How much do the electrons of Tc²⁶⁺ repel?

Tc²⁶⁺ (chlorine-like technetium) has 17 electrons and a fixed nucleus, with H = Σᵢ(−½∇ᵢ² − 43/rᵢ) + W (continuum, nonrelativistic, atomic units), where W sums 1/rᵢⱼ over 136 pairs. Bound ⟨W⟩ and ⟨Σ1/rᵢ⟩ in an exact ground state, of energy E.

Bounds are rounded outwards (lower ones down, upper ones up). The gap and percentages come from the printed numbers.

The Hartree–Fock determinant [Ne] 3s² 3p⁵ ²P° gives E ≤ −3753.4. So for any number t, a lower bound L on H + tW gives, in the ground state, t⟨W⟩ ≥ L − E ≥ L + 3753.4. Smearing the 17 electrons to Gaussians of width s lowers their repulsion, and their difference from a screening charge (charges q shaped like exp(−r²/a²)) has a positive Coulomb energy. Dropping that square gives Onsager's inequality W ≥ Σᵢu(rᵢ) − D, with u(r) = maxₛ[Σq erf(r/√(a² + s²))/r − 1/(√(2π)s)] and D = ΣΣqq′/√(π(a² + a′²)). That leaves independent electrons, whose lowest levels we add up. At t = 0, (q, a) = (1.9, 0.036), (6.7, 0.11), (8.2, 0.32) gives D ≤ 648.55 (the unrounded sum of self-energies near 40.0, 163, 83.8 and cross terms near 124, 54.6, 183). At a few radii, with one term for each Gaussian and the smeared electron's self-energy last, adding the terms as rounded:

r | best s | u(r) | screened charge 43 − ru
0.02 | 0.025 | 46 + 66 + 29 − 16 = 125 | 40.5
0.05 | 0.033 | 32.4 + 61.9 + 28.5 − 12.1 = 110.7 | 37.5
0.1 | 0.051 | 18.6 + 50.7 + 27.7 − 7.8 = 89.2 | 34.1
0.2 | 0.089 | 9.5 + 32.0 + 24.8 − 4.5 = 61.8 | 30.6
0.5 | 0.22 | 3.79 + 13.35 + 15.27 − 1.81 = 30.60 | 27.7
1 | 0.48 | 1.89 + 6.67 + 8.08 − 0.83 = 15.81 | 27.2

Lower bounds on the filled levels of −½∇² − 43/r + u are 1s² −806.80, 2s² −153.58, 2p⁶ −146.76, 3s² −56.14, 3p⁵ −53.57, so E ≥ −3181.45 − 648.55 ≥ −3830.0. That gap, 76.6 or 2.0% of the upper bound's size, gets divided by t, so t can't be small, while a large t distorts the atom.

The ground state's kinetic energy is |E| (virial theorem), so rescaling it gives the sharper 2|E| − t⟨W⟩ ≤ 2√(|E||L|). As |E| − √(|E||L|) grows with |E| here, 3753.4 may stand for |E|. The table shows both versions.

t | L | ⟨W⟩, plain | ⟨W⟩, rescaled
−1 | −4417.1 | ≤ 664 | ≤ 637
−0.95 | −4386.0 | ≤ 666 | ≤ 640
−0.7 | −4232.8 | ≤ 685 | ≤ 665
−0.5 | −4113.7 | ≤ 721 | ≤ 705
−0.2 | −3941.2 | ≤ 939 | ≤ 928
0.3 | −3669.6 | ≥ 279 | ≥ 280
0.7 | −3467.5 | ≥ 408 | ≥ 416
1 | −3325.0 | ≥ 428 | ≥ 441
1.5 | −3106.3 | ≥ 431 | ≥ 451
2 | −2916.9 | ≥ 418 | ≥ 444
3 | −2646.0 | ≥ 369 | ≥ 401

At t = −1, the repulsion is gone, and L = −43²(2/2 + 8/8 + 7/18). Hence ⟨W⟩ ≤ 2(3753.4 − √(3753.4 × 4417.1))/(−1) ≤ 637.

At t = 1.5, with u and D multiplied by 2.5, (q, a) = (2.2, 0.04), (7.2, 0.14), (7.4, 0.53) gives 2.5D ≤ 1260.51 (the unrounded sum of self-energies near 121, 369, 103 and cross terms near 307, 86.4, 274) and, per electron, the lower bounds 1s² −674.22, 2s² −67.23, 2p⁶ −54.30, 3s² −7.43, 3p⁵ −4.44, so H + tW ≥ −1845.76 − 1260.51 ≥ −3106.3. Hence ⟨W⟩ ≥ 2(3753.4 − √(3753.4 × 3106.3))/1.5 ≥ 451.

So 451 ≤ ⟨W⟩ ≤ 637, around the determinant's 614. The width is 30% of that value and 2.4 times the energy gap, and rescaling removed 20% of the plain interval. The virial theorem also gives 43⟨Σ1/rᵢ⟩ = ⟨W⟩ + 2|E|, so ⟨Σ1/rᵢ⟩ is between (451 + 7506.8)/43 ≥ 185.0 and (637 + 7660.0)/43 ≤ 193.0. The determinant has 2 × 42.49 + 2 × 9.72 + 6 × 9.67 + 2 × 3.82 + 5 × 3.75 ≈ 188.8, subshell by subshell. The ratio of repulsion to nuclear attraction, ⟨W⟩/(⟨W⟩ + 2|E|), lies between 0.055 and 0.079.